Exactly solvable pieces for the spin-2 Heisenberg model on a bond-depleted checkerboard lattice, J = (1/3, 2/3, 1)

Spins 2 sit on an infinite checkerboard lattice with 1/3 of its bonds removed. Its 2D cell has four sites (A, B1, B2, C), and B1(1,0) is B1 shifted by (1,0) cells. Each cell's eight bonds form three symmetry classes:
class 1, J₁ = 1/3: A–B1, A–B1(1,0), A–B2, A–B2(1,0) (making one-dimensional strands)
class 2, J₂ = 2/3: A–C, A–C(0,1) (making chains)
class 3, J₃ = 1: B1–B1(1,0), B2–B2(1,0) (making chains)
H = Σ J Sᵢ·Sⱼ counts each bond once, with ħ = 1. Bound the ground-state energy per site, e.

Decimal bounds are rounded outwards (lower ones down, upper ones up). Gaps and percentages come from the printed numbers.

Let cₖ be the mean of ⟨S·S⟩ over class k. The classes have 1, 1/2 and 1/2 bonds per site, so e = (1/3)c₁ + (1/3)c₂ + (1/2)c₃. An operator inequality on a small piece, averaged over its symmetry copies, constrains c₁, c₂ and c₃ in any state. Minimizing e under such constraints gives a lower bound. A piece's sites are numbered as listed, and a sum of spins shares its letter with its quantum number.

Single bonds allow −6 ≤ c₁, c₂, c₃ ≤ 4, so e ≥ −7, with the optimum c = (−6, −6, −6).

Stars.
(a) On the two-arm star {B1, B1(1,0), B1(−1,0)}, K = S₂+S₃ and T = S₁+K give S₁·K = (1/2)T(T+1) − (1/2)K(K+1) − 3, with minimum −10 at (K, T) = (4, 2) (next −8 at (3, 1), then −7 at (4, 3)). Its two bonds of class 3 give 2c₃ ≥ −10, which the last optimum's −12 violates.
(b) On the three-arm star {A, B1, C, C(0,1)}, K = S₂+S₃+S₄ and T = S₁+K give S₁·K = (1/2)T(T+1) − (1/2)K(K+1) − 3, with minimum −14 at (K, T) = (6, 4) (next −12 at (5, 3), then −10 at (4, 2)). Its bonds 1–2 (class 1) and 1–3, 1–4 (class 2) give c₁ + 2c₂ ≥ −14, which the last optimum's −18 violates.
(c) The three-arm star {B1, A, B1(1,0), B1(−1,0)} has the levels of (b). Its bonds 1–2 (class 1) and 1–3, 1–4 (class 3) give c₁ + 2c₃ ≥ −14, which the last optimum's −18 violates.
By (a), (b) and (c), e = (1/12)(2c₃) + (1/6)(c₁ + 2c₂) + (1/6)(c₁ + 2c₃) ≥ −5/6 − 7/3 − 7/3 = −11/2, now at c = (−4, −5, −5).

Simplices.
(d) On the triangle {A, B1, B1(1,0)}, T = S₁+S₂+S₃ gives S₁·S₂ + S₁·S₃ + S₂·S₃ = (1/2)T(T+1) − 9, with minimum −9 at T = 0 (next −8 at 1, then −6 at 2). Its bonds 1–2, 1–3 (class 1) and 2–3 (class 3) give 2c₁ + c₃ ≥ −9, which the last optimum's −13 violates.
The new optimum also rests on a piece of an earlier kind.
(e) The two-arm star {A, C, C(0,1)} has the levels of (a). Its two bonds of class 2 give 2c₂ ≥ −10, which the last optimum's −10 just meets.
By (e), (a) and (d), e = (1/6)(2c₂) + (1/6)(2c₃) + (1/6)(2c₁ + c₃) ≥ −5/3 − 5/3 − 3/2 = −29/6, now at c = (−2, −5, −5).

Complete multipartite pieces gain nothing, as c = (−2, −5, −5) still satisfies the one inequality kept for these pieces: 4c₁ ≥ −20, from equal weights on the square {A, A(1,0), B1(1,0), B2(1,0)} (opposite corners first).

Pieces with weighted inner bonds.
(f) On the 5-site piece {A, C, C(0,1), B1, B1(1,0)}, K = S₄+S₅, L = S₂+S₃+K and T = S₁+L give S₁·L + S₄·S₅ = (1/2)T(T+1) − (1/2)L(L+1) + (1/2)K(K+1) − 9, with minimum −17 at (K, L, T) = (1, 5, 3) and (2, 6, 4) (next −16 at (0, 4, 2) and (3, 7, 5)). Its bonds 1–4, 1–5 (class 1), 1–2, 1–3 (class 2) and 4–5 (class 3) give 2c₁ + 2c₂ + c₃ ≥ −17, which the last optimum's −19 violates.
By (a) and (f), e = (1/6)(2c₃) + (1/6)(2c₁ + 2c₂ + c₃) ≥ −5/3 − 17/6 = −9/2, now at c = (−1, −5, −5).

Trial states give upper bounds.
Point the spins in a plane, with A at 0°, B1 at 105°, B2 at 105°, C at 180°, and turn them by 165° and 0° per cell along the two axes. Then c₁ = 2cos 90° + 2cos 105°, c₂ = 4cos 180° and c₃ = 4cos 165°, so e ≤ −3.4377.
Put C down and A, B1 and B2 up, reversing with each step along the first axis. Then 2 of 4, 2 of 2 and 2 of 2 bonds are antiparallel, so c = (0, −4, −4) and e ≤ −10/3 < −3.3333.
On each antiparallel bond of class 2 or 3, with i up and j down, now apply exp(−2iθ SˣᵢSʸⱼ), and write s = sin θ, u = cos θ. These gates commute, and a partner of spin S shortens a site's mean spin by u^(2S). Summing 2S over a site's partners gives m = 8. With g = uᵐ⁻¹, a gated bond's ⟨S·S⟩ is multiplied by gᵢgⱼ + s(gᵢ + gⱼ), and any other's by u^(2S) for each partner that its ends don't share:
  c₁ = 0
  c₂ = −4u¹⁴ − 8su⁷
  c₃ = −4u¹⁴ − 8su⁷
At s = 0.13, c ≈ (0, −4.5299, −4.5299) and e ≤ −3.7749.

Each row keeps the pieces above it, except in the last column. Gaps run from the exact fractions above to the −3.7749 of the gated state, relative to its magnitude.
pieces added | inequalities kept for these pieces (the strongest for each left side) | e ≥ | gap | e ≥ from these and single bonds
single bonds | 6 | −7.0000 | 85% | −7.0000
stars | 10 | −5.5000 | 46% | −5.5000
simplices | 1 | −4.8334 | 28% | −5.5000
complete multipartite pieces | 1 | −4.8334 | 28% | −6.6667
pieces with weighted inner bonds | 55 | −4.5000 | 19% | −4.6667
The last column also rests on:
  2c₁ + 2c₂ + 2c₃ ≥ −22, from weights 2 (4–5) and 1 (1–2, 1–3, 1–4, 1–5) on the 5-site piece {A, C, C(0,1), B1, B1(1,0)}
  for simplices, e = (1/3)c₂ + (1/3)c₃ + (1/6)(2c₁ + c₃) ≥ −2 − 2 − 3/2 = −11/2
  for complete multipartite pieces, e = (1/3)c₂ + (1/2)c₃ + (1/12)(4c₁) ≥ −2 − 3 − 5/3 = −20/3
  for pieces with weighted inner bonds, e = (1/6)c₃ + (1/6)(2c₁ + 2c₂ + 2c₃) ≥ −1 − 11/3 = −14/3
Of the inequalities kept in all rows together, 59 aren't printed above, as no bound in the table needs them.

So −4.5000 ≤ e ≤ −3.7749. The gated state leaves slack 0.9402 in (a) and 3.4103 in (f). Multiplied by 1/6 and 1/6, that is 22% and 78% of the gap of 0.7251. With e ≤ −3.7749, single bonds and the lettered inequalities force −3.088 ≤ c₁ ≤ 1.176; −5.000 ≤ c₂ ≤ −1.824; −5.000 ≤ c₃ ≤ −2.824.

Varying J₁ alone also uses:
  8c₁ + 2c₃ ≥ −28, from weights 2 (1–2, 1–3, 1–4, 1–5) and 1 (2–3, 4–5) on the bow tie {A, B1, B1(1,0), B2, B2(1,0)}
  12c₁ + 4c₃ ≥ −42, from weights 3 (1–2, 1–3, 1–4, 1–5) and 2 (2–3, 4–5) on the bow tie {A, B1, B1(1,0), B2, B2(1,0)}
  10c₁ + 6c₃ ≥ −42, from weights 3 (1–2, 1–3, 1–4, 1–5) and 2 (2–3, 4–5) on the bow tie {B1, A, B1(1,0), A(−1,0), B1(−1,0)}
  4c₁ + 2c₂ + 2c₃ ≥ −24, from weights 1 (1–2, 1–3, 1–4, 1–5, 1–6, 1–7, 4–5, 6–7) on the 7-site piece {A, C, C(0,1), B1, B1(1,0), B2, B2(1,0)}
  8c₁ + 4c₂ + 2c₃ ≥ −44, from weights 2 (1–2, 1–3, 1–4, 1–5, 1–6, 1–7) and 1 (4–5, 6–7) on the 7-site piece {A, C, C(0,1), B1, B1(1,0), B2, B2(1,0)}
  12c₁ + 6c₂ + 4c₃ ≥ −66, from weights 3 (1–2, 1–3, 1–4, 1–5, 1–6, 1–7) and 2 (4–5, 6–7) on the 7-site piece {A, C, C(0,1), B1, B1(1,0), B2, B2(1,0)}
The bound is then a broken line:
J₁ | optimal c | e ≥
0 to 2/3 | (−1, −5, −5) | −25/6 − J₁
2/3 to 17/18 | (−6/5, −23/5, −5) | −121/30 − (6/5)J₁
17/18 to 61/54 | (−12/5, −21/5, −3) | −29/10 − (12/5)J₁
61/54 to 3/2 | (−21/8, −4, −21/8) | −127/48 − (21/8)J₁
3/2 to 2 | (−7/2, −4, 0) | −4/3 − (7/2)J₁